Effective mass along ∇y from the ground state's density, in a rectangular lattice with plane group p2mg

In the infinite continuum, H = −∇² + (∇²√ρ)/√ρ has ground state √ρ, where

ρ = 1 − 0.6 C₁ + 0.4 C₂
C₁ = cos y
C₂ = sin x sin 2y

The coordinates are the phases of the reciprocal basis vectors, in which ∇² = ∂x² + 2∂y². For small k along ∇y the lowest band is φ|k|². Bound φ = m/m*, which is also a mean-field condensate's superfluid fraction at this density.

Bounds are rounded outwards (lower ones down, upper ones up). Percentages come from the printed numbers.

For periodic u, the state √ρ exp(iκ(y + u)) has energy κ²J, where J = ⟨ρ|∇(y + u)|²⟩ is a mean over the cell. The best u is exact to order κ², so φ = min J/2. Subdividing the cell proves 0.13 ≤ ρ ≤ 1.87, so φ ≥ 0.13. By Cauchy–Schwarz, any conserved current also gives a lower bound. A uniform one gives φ ≥ 1/⟨1/ρ⟩ ≥ 0.69, and straight streamlines (Leggett) the mean of each line's harmonic mean, φ ≥ 0.70. At fixed y, ρ averages to 1 − 0.6 cos y, so the best u(y) gives the harmonic mean of that, φ ≤ 0.81.

Any u has a residual r = ∇·ρ∇(y + u), and correcting it would lower J by exactly ⟨r (−∇·ρ∇)⁻¹ r⟩. Replacing ρ there by its extremes puts the minimum between J − R/0.13 and J − R/1.87, where R = ⟨r (−∇²)⁻¹ r⟩. These seven waves are needed, with −∇²f = tf:

wave | t | mean square
f₁ = sin y | 2 | 1/2
f₂ = sin x cos 2y | 9 | 1/4
f₃ = sin x cos y | 3 | 1/4
f₄ = sin 2y | 8 | 1/2
f₅ = sin x cos 3y | 19 | 1/4
f₆ = sin 4y | 32 | 1/2
f₇ = cos 2x sin 4y | 36 | 1/4

∇y·∇C₁ = −2 f₁ and ∇y·∇C₂ = 4 f₂. So u = 0 has r = 1.2 f₁ + 1.6 f₂ and R = 1.2²×(1/2)/2 + 1.6²×(1/4)/9 ≈ 0.4311, giving −0.66 ≤ φ ≤ 0.89, which gains nothing from below. Next vary u in f₁ and f₂.

−∇·(C₁∇f₁) = 2 f₄
−∇·(C₂∇f₁) = −f₃ − 3 f₅
−∇·(C₁∇f₂) = (5/2) f₃ + (13/2) f₅
−∇·(C₂∇f₂) = 4 f₆ − (9/2) f₇

With coefficients c₁ and c₂, J = 2 − 1.2 c₁ − 0.8 c₂ + c₁² + 2.25 c₂². Near its minimum, u = 0.6 f₁ + 0.18 f₂ has J ≈ 1.569 and
r = −0.02 f₂ + 0.51 f₃ + 0.72 f₄ + 1.422 f₅ − 0.288 f₆ + 0.324 f₇.
Then R ≈ 0.0827 (its largest parts being 39% from f₄, 32% from f₅ and 26% from f₃), so 0.46 ≤ φ ≤ 0.77. The best u has the symmetry of ∇y·∇ρ, and all such waves up to a cutoff give:

symmetrized waves in u | J/2 ≤ | φ ≥ | φ ≤ | width/(1 − φ) | time
7 with t ≤ 9 | 0.76 | 0.59 | 0.75 | 57% | 2 ms
16 with t ≤ 25 | 0.732 | 0.676 | 0.728 | 18% | 7 ms
36 with t ≤ 57 | 0.7203 | 0.7107 | 0.7196 | 3.2% | 1 ms
80 with t ≤ 134 | 0.71812 | 0.71713 | 0.71805 | 0.33% | 3 ms
176 with t ≤ 304 | 0.717862 | 0.717823 | 0.717860 | 0.013% | 6 ms
388 with t ≤ 681 | 0.71785194 | 0.71785152 | 0.71785191 | 0.00014% | 14 ms

So 1.39304498 ≤ m*/m ≤ 1.39304574. Second order in ρ − 1 gives 1 − 0.4311/2, which is provably too high, by about 24% of 1 − φ. Along ∇x, φ lies in [0.994, 0.995], so that direction is lighter.

Changing the modulation gives:

ρ | second order | certified φ
1 − 0.3 C₁ + 0.2 C₂ | 0.946 | [0.943, 0.944]
1 + 0.4 C₂ | 0.964 | [0.963, 0.964]
1 − 0.6 C₁ | 0.820 | [0.799, 0.801]